Weighted clusters for the SU(3) Heisenberg model on a modulated square lattice, J = (1, 0.8, 0.5)

SU(3) spins, each with three colours, sit on an infinite square lattice with a periodic pattern of couplings. Its 2D cell has two sites (A, B), and A(1,0) is A shifted by (1,0) cells. Each cell's four bonds form three symmetry classes:
class 1, J₁ = 1: A–A(1,0) (making chains)
class 2, J₂ = 0.8: B–B(1,0) (making chains)
class 3, J₃ = 0.5: A–B, A–B(0,1) (making chains)
H = Σ J Pᵢⱼ counts each bond once. Pᵢⱼ swaps two sites' colours. Bound the ground-state energy per site, e.

Bounds are rounded outwards (lower ones down, upper ones up). Unless stated otherwise, gaps and percentages come from the printed numbers.

Let p₁, p₂, p₃ be the means of ⟨P⟩ over each class. Then e = 0.5 p₁ + 0.4 p₂ + 0.5 p₃. The contents of Young diagrams with at most three rows show 2p₁ + p₃ ≥ −2 on a three-arm star (A, B, A(1,0), A(−1,0)), 2p₂ + p₃ ≥ −2 on a three-arm star (B, A, B(1,0), B(−1,0)) and 2p₁ + 2p₃ ≥ −2 on a four-arm star (A, B, A(1,0), A(−1,0), B(0,1)). Multiplying by 0.2, 0.2 and 0.05 and summing gives e ≥ −0.9000.

Any state bounds e from above. These repeat a unit along the given cell vectors, perhaps with commuting or disjoint gates on top, so that interval arithmetic can evaluate them on the infinite lattice.
optimized unit | repeated by | e ≤
four unentangled spins | (2,0) (0,1) | 10⁻⁶
one 10-site cluster | (5,0) (0,1) | −0.4097
one 10-site cluster joined by two 3-site and two 2-site gates | (5,0) (0,1) | −0.4521

For Anderson's cluster bound, spread one cell's total couplings, 1 for p₁, 0.8 for p₂ and 1 for p₃, over the matching terms in a cluster, to make an operator W. Averaged over its symmetry copies, ⟨W⟩ = 2e in the ground state, so e ≥ λ/2 for its lowest eigenvalue λ. The weights can be tuned, and other terms added with weights that cancel over equivalent places, since neither changes that average. These are five of 32 clusters tried with tuned weights, each the best trade-off of bound and simplicity in its size range, except IV, picked as a weaker contrast:
I, a square with two of its eight neighbours: A, B, B(1,0), A(1,0), A(−1,0), A(2,0)
II, a square with four of its eight neighbours: A, B, B(1,0), A(1,0), A(−1,0), A(2,0), B(−1,0), B(2,0)
III, a class-3 bond with five of its six neighbours and two further sites: A, B, A(0,−1), A(1,0), A(−1,0), B(1,0), B(−1,0), A(2,0), A(−2,0)
IV, B with its four neighbours and four further sites: B, A, A(0,−1), B(1,0), B(−1,0), A(1,0), A(−1,0), A(1,−1), A(−1,−1)
V, a square with six of its eight neighbours: A, B, B(1,0), A(1,0), A(−1,0), A(2,0), B(−1,0), B(2,0), B(0,1), B(1,1)

The table has certified lower bounds on e, with the number of free weights in brackets. The gap is from a row's best bound to the best trial state's energy, relative to 0.9188, that state's depth below the infinite-temperature energy 7/15.
cluster | sites | bonds by class | equal weights | tuned weights | added pair terms | added three-site terms | gap | seconds
I | 6 | 3+1+2 | −0.8948 | −0.7753 (1) | −0.7664 (2) | −0.7593 (3) | 33% | 0.2
II | 8 | 3+3+4 | −0.7492 | −0.7034 (3) | −0.7007 (6) | −0.6831 (14) | 25% | 0.8
III | 9 | 4+2+4 | −0.7913 | −0.7292 (3) | −0.7149 (8) | −0.7095 (21) | 28% | 2
IV | 9 | 4+2+6 | −0.8385 | −0.8138 (1) | −0.8136 (3) | −0.8135 (9) | 39% | 1
V | 10 | 3+4+6 | −0.7289 | −0.6787 (5) | −0.6633 (12) | not run | 23% | 2
On V, tuned weights close 18% of the gap from −0.7289 and added pair terms 5.6%. The 8 sites of II beat the 9 of IV by 0.1304.

Number the sites of V from 1 to 10. Each row's terms share its weight evenly.
for | terms | equal weight | mean in a ground state of that W | tuned weight
p₁ | 1–4 | 1/3 | −0.529 | 0.53
p₁ | 1–5, 4–6 | 2/3 | −0.781 | 0.47
p₂ | 2–3 | 0.2 | −0.807 | 0.33
p₂ | 2–7, 3–8 | 0.4 | −0.693 | 0.45
p₂ | 9–10 | 0.2 | −0.732 | 0.02
p₃ | 1–2, 3–4 | 1/3 | 0.097 | 0.71
p₃ | 1–9, 4–10 | 1/3 | −0.266 | 0.19
p₃ | 5–7, 6–8 | 1/3 | −0.359 | 0.1
Equal weights let p₃ be −0.359 on 5–7 but 0.097 on the equivalent 1–2. Tuning gives these two terms the weights 0.050 and 0.36, and both means become −0.116 in a mixture of the tuned W's lowest states. For the Young diagrams [4,3,3], [4,4,2], [5,3,2], [6,2,2], [5,4,1], W's lowest levels are −1.3576, −1.3530, −1.3252, −1.2949, −1.1463, and no other sector goes below the least of them. With these rounded weights, interval Cholesky factorization proves W ≥ −1.3577, so e ≥ −0.6789. The table's −0.6787 comes from a separate certificate, with the weights tuned to seven decimals.

That optimum still tells apart operators that the lattice makes equivalent. Added terms equalize the sets (a) and (b) in turn, each the best of up to four tried, using six of the seven further free weights.
set | added terms | mean just before its turn | weight
(a) | P on 1–3, 2–4 | 0.512 | 0.079
(a) | P on 1–7, 4–8 | 0.434 | 0
(a) | P on 1–10, 4–9 | 0.636 | 0.038
(a) | P on 2–5, 3–6 | 0.473 | −0.053
(a) | P on 5–9, 6–10 | −0.372 | −0.064
(b) | P on 1–8, 4–7 | 0.356 | 0.03
(b) | P on 2–6, 3–5 | 0.327 | −0.035
(b) | P on 5–10, 6–9 | 0.355 | 0.005
The eight earlier weights are now 0.446, 0.554, 0.316, 0.457, 0.027, 0.635, 0.316, 0.049. With this rounding, W ≥ −1.3268, so e ≥ −0.6634, a gain of 0.0155. With unrounded weights, the two steps bring 98% and 2% of the gain. The table's −0.6633 comes from a separate certificate, with all twelve free weights tuned to seven decimals.

The best lower bound is the table's entry for V with added pair terms, whose certificate isn't printed. So −0.6633 ≤ e ≤ −0.4521, which is 0.4521 to 0.6633 below the unentangled state's 0. Diagonalizing 10 sites with periods (3,1) (2,−1) gives an uncertified −0.5153.
uncertified mean | optimum of cluster V | best trial state | difference × coefficient in e
p₁ | −0.6759 | −0.5488 | 0.0636
p₂ | −0.7262 | −0.5401 | 0.0744
p₃ | −0.0696 | 0.0765 | 0.0731
The last column adds up to 0.2111, which differs from cluster V's gap of 0.2112 owing to rounding.

Retuning cluster II, without added terms, at other values of J₃ gives these bounds, beside its uncertified means:
J₃ | e ≥ | p₁ | p₂ | p₃
−0.1 | −0.7605 | −0.79 | −0.79 | 0.47
0.1 | −0.6940 | −0.79 | −0.79 | 0.19
0.3 | −0.6799 | −0.75 | −0.74 | −0.03
0.7 | −0.7543 | −0.61 | −0.59 | −0.31
0.9 | −0.8829 | −0.10 | 0.08 | −0.96
1.3 | −1.2733 | −0.05 | 0.08 | −0.98
Used as a trial state at another J₃, the original ground state has energy e + (p₃)(J₃ − 0.5), which can't be below that row's bound. Since e ≤ −0.4521, J₃ = −0.1 gives p₃ ≤ (−0.7605 + 0.4521)/(−0.6) ≤ 0.514.